Temple's inequality for the Bose–Hubbard model on the complete bipartite graph of 3 + 3 sites

The bonds ⟨ij⟩ are 1–4, 1–5, 1–6, 2–4, 2–5, 2–6, 3–4, 3–5, 3–6. N bosons have H = −Σ t(bᵢ†bⱼ + bⱼ†bᵢ) + Σ U nᵢ(nᵢ − 1)/2. Enclose the lowest eigenvalue E₀ for
  (a) N = 4; t = 1; U = 6
  (b) N = 4; t = 2; U = 1

Bounds on energies and overlaps are rounded outwards (lower ones down, upper ones up). Percentages come from the rounded numbers as printed.

(a) Use the symmetric wavefunction ψ of the N positions, labelled by the sites' occupations. A hop from a site with n bosons then carries a factor n. No off-diagonal element is positive, so by Perron–Frobenius some ground state is nonnegative and has every symmetry. Up to the site permutations (1 4 2 5 3 6) and (1 2), the amplitudes (with their weights) are ψ₁ on 400000 (6), ψ₂ on 310000 (48), ψ₃ on 300100 (72), ψ₄ on 220000 (36), ψ₅ on 211000 (72), ψ₆ on 210100 (432), ψ₇ on 200200 (54), ψ₈ on 200110 (216), ψ₉ on 111100 (144), ψ₁₀ on 110110 (216). The weight w counts the configurations that share an amplitude, times N!/Π nᵢ!. H is symmetric for the squared norm Σ wψ², and ⟨H⟩ = Σ wψ(Hψ)/Σ wψ². On the amplitudes, H acts as
  (Hψ)₁ = 36ψ₁ − 12ψ₃
  (Hψ)₂ = 18ψ₂ − 3ψ₃ − 9ψ₆
  (Hψ)₃ = −ψ₁ − 2ψ₂ + 18ψ₃ − 3ψ₇ − 6ψ₈
  (Hψ)₄ = 12ψ₄ − 12ψ₆
  (Hψ)₅ = 6ψ₅ − 6ψ₆ − 6ψ₉
  (Hψ)₆ = −ψ₂ − ψ₄ − ψ₅ + 6ψ₆ − ψ₇ − 4ψ₈ − 4ψ₁₀
  (Hψ)₇ = −4ψ₃ − 8ψ₆ + 12ψ₇
  (Hψ)₈ = −2ψ₃ − 8ψ₆ + 6ψ₈ − 2ψ₉
  (Hψ)₉ = −3ψ₅ − 3ψ₈ − 6ψ₁₀
  (Hψ)₁₀ = −8ψ₆ − 4ψ₉

Delete row and column 10. What is left maps (1, 2, 2, 2, 4, 2, 2, 3, 5) to (12, 12, 7, 0, −18, −10, 0, −12, −21), so none of its levels is below the smallest entry-by-entry ratio of the second vector to the first (Barta). By interlacing, the second level of these equations is at least β = −5. Then ⟨(H − E₀)(H − β)⟩ ≥ 0 gives E₀ ≥ ⟨H⟩ − σ²/(β − ⟨H⟩), for a state of variance σ² with ⟨H⟩ < β (Temple), while E₀ ≤ ⟨H⟩.

ψ = (0, 1, 1, 1, 2, 2, 1, 2, 4, 4) has Hψ = (−12, −3, 1, −12, −24, −17, −8, −14, −36, −32), and
  ⟨ψ|ψ⟩ = 48 + 72 + 36 + 288 + 1728 + 54 + 864 + 2304 + 3456 = 8850
  ⟨ψ|Hψ⟩ = −144 + 72 − 432 − 3456 − 14688 − 432 − 6048 − 20736 − 27648 = −73512
  ⟨Hψ|Hψ⟩ = 864 + 432 + 72 + 5184 + 41472 + 124848 + 3456 + 42336 + 186624 + 221184 = 626472
So ⟨H⟩ = −73512/8850 ≤ −8.3064 and σ² = 626472/8850 − (73512/8850)² ≈ 1.7908. In terms of the three sums, Temple's bound is (β⟨ψ|Hψ⟩ − ⟨Hψ|Hψ⟩)/(β⟨ψ|ψ⟩ − ⟨ψ|Hψ⟩), so E₀ ≥ [−5·(−73512) − 626472]/[−5·8850 + 73512] ≥ −8.8481.

ψ = (1, 3, 2, 4, 9, 7, 3, 6, 15, 14) has Hψ = (12, −15, −16, −36, −78, −57, −28, −54, −129, −116), and
  ⟨ψ|ψ⟩ = 6 + 432 + 288 + 576 + 5832 + 21168 + 486 + 7776 + 32400 + 42336 = 111300
  ⟨ψ|Hψ⟩ = 72 − 2160 − 2304 − 5184 − 50544 − 172368 − 4536 − 69984 − 278640 − 350784 = −936432
  ⟨Hψ|Hψ⟩ = 864 + 10800 + 18432 + 46656 + 438048 + 1403568 + 42336 + 629856 + 2396304 + 2906496 = 7893360
So ⟨H⟩ = −936432/111300 ≤ −8.4135 and σ² = 7893360/111300 − (936432/111300)² ≈ 0.1313. Then E₀ ≥ [−5·(−936432) − 7893360]/[−5·111300 + 936432] ≥ −8.4521. This state's squared overlap with the ground state is at least (β − ⟨H⟩)/(β − E₀) (Eckart), and so by the lower bound at least 0.988.

Hence −8.4521 ≤ E₀ ≤ −8.4135, a gap of 0.46% of the trial energy's depth below the best unsymmetrized configuration (at 0). Numerically (uncertified) E₀ ≈ −8.4209, so the lower bound has 81% of the slack.

(b) Now
  (Hψ)₁ = 6ψ₁ − 24ψ₃
  (Hψ)₂ = 3ψ₂ − 6ψ₃ − 18ψ₆
  (Hψ)₃ = −2ψ₁ − 4ψ₂ + 3ψ₃ − 6ψ₇ − 12ψ₈
  (Hψ)₄ = 2ψ₄ − 24ψ₆
  (Hψ)₅ = ψ₅ − 12ψ₆ − 12ψ₉
  (Hψ)₆ = −2ψ₂ − 2ψ₄ − 2ψ₅ + ψ₆ − 2ψ₇ − 8ψ₈ − 8ψ₁₀
  (Hψ)₇ = −8ψ₃ − 16ψ₆ + 2ψ₇
  (Hψ)₈ = −4ψ₃ − 16ψ₆ + ψ₈ − 4ψ₉
  (Hψ)₉ = −6ψ₅ − 6ψ₈ − 12ψ₁₀
  (Hψ)₁₀ = −16ψ₆ − 8ψ₉

Delete row and column 6. What is left maps (4, 1, 3, 1, 4, 2, 2, 5, 3) to (−48, −15, −39, 2, −56, −20, −30, −72, −40), so β = −15.

ψ = (1, 1, 1, 1, 1, 1, 1, 1, 1, 1) has Hψ = (−18, −21, −21, −22, −23, −23, −22, −23, −24, −24), and
  ⟨ψ|ψ⟩ = 6 + 48 + 72 + 36 + 72 + 432 + 54 + 216 + 144 + 216 = 1296
  ⟨ψ|Hψ⟩ = −108 − 1008 − 1512 − 792 − 1656 − 9936 − 1188 − 4968 − 3456 − 5184 = −29808
  ⟨Hψ|Hψ⟩ = 1944 + 21168 + 31752 + 17424 + 38088 + 228528 + 26136 + 114264 + 82944 + 124416 = 686664
So ⟨H⟩ = −29808/1296 = −23 and σ² = 686664/1296 − (29808/1296)² ≈ 0.8333. Then E₀ ≥ [−15·(−29808) − 686664]/[−15·1296 + 29808] = −1109/48 ≥ −23.1042.

ψ = (10, 12, 12, 13, 14, 14, 13, 14, 15, 15) has Hψ = (−228, −288, −278, −310, −334, −322, −294, −318, −348, −344), and
  ⟨ψ|ψ⟩ = 600 + 6912 + 10368 + 6084 + 14112 + 84672 + 9126 + 42336 + 32400 + 48600 = 255210
  ⟨ψ|Hψ⟩ = −13680 − 165888 − 240192 − 145080 − 336672 − 1947456 − 206388 − 961632 − 751680 − 1114560 = −5883228
  ⟨Hψ|Hψ⟩ = 311904 + 3981312 + 5564448 + 3459600 + 8032032 + 44791488 + 4667544 + 21842784 + 17438976 + 25560576 = 135650664
So ⟨H⟩ = −5883228/255210 ≤ −23.0524 and σ² = 135650664/255210 − (5883228/255210)² ≈ 0.1080. Then E₀ ≥ [−15·(−5883228) − 135650664]/[−15·255210 + 5883228] ≥ −23.0660. This state's squared overlap with the ground state is at least 0.998.

Hence −23.0660 ≤ E₀ ≤ −23.0524, a gap of 0.059% of the trial energy's depth below the best unsymmetrized configuration (at 0). Numerically E₀ ≈ −23.0570, so the lower bound has 66% of the slack.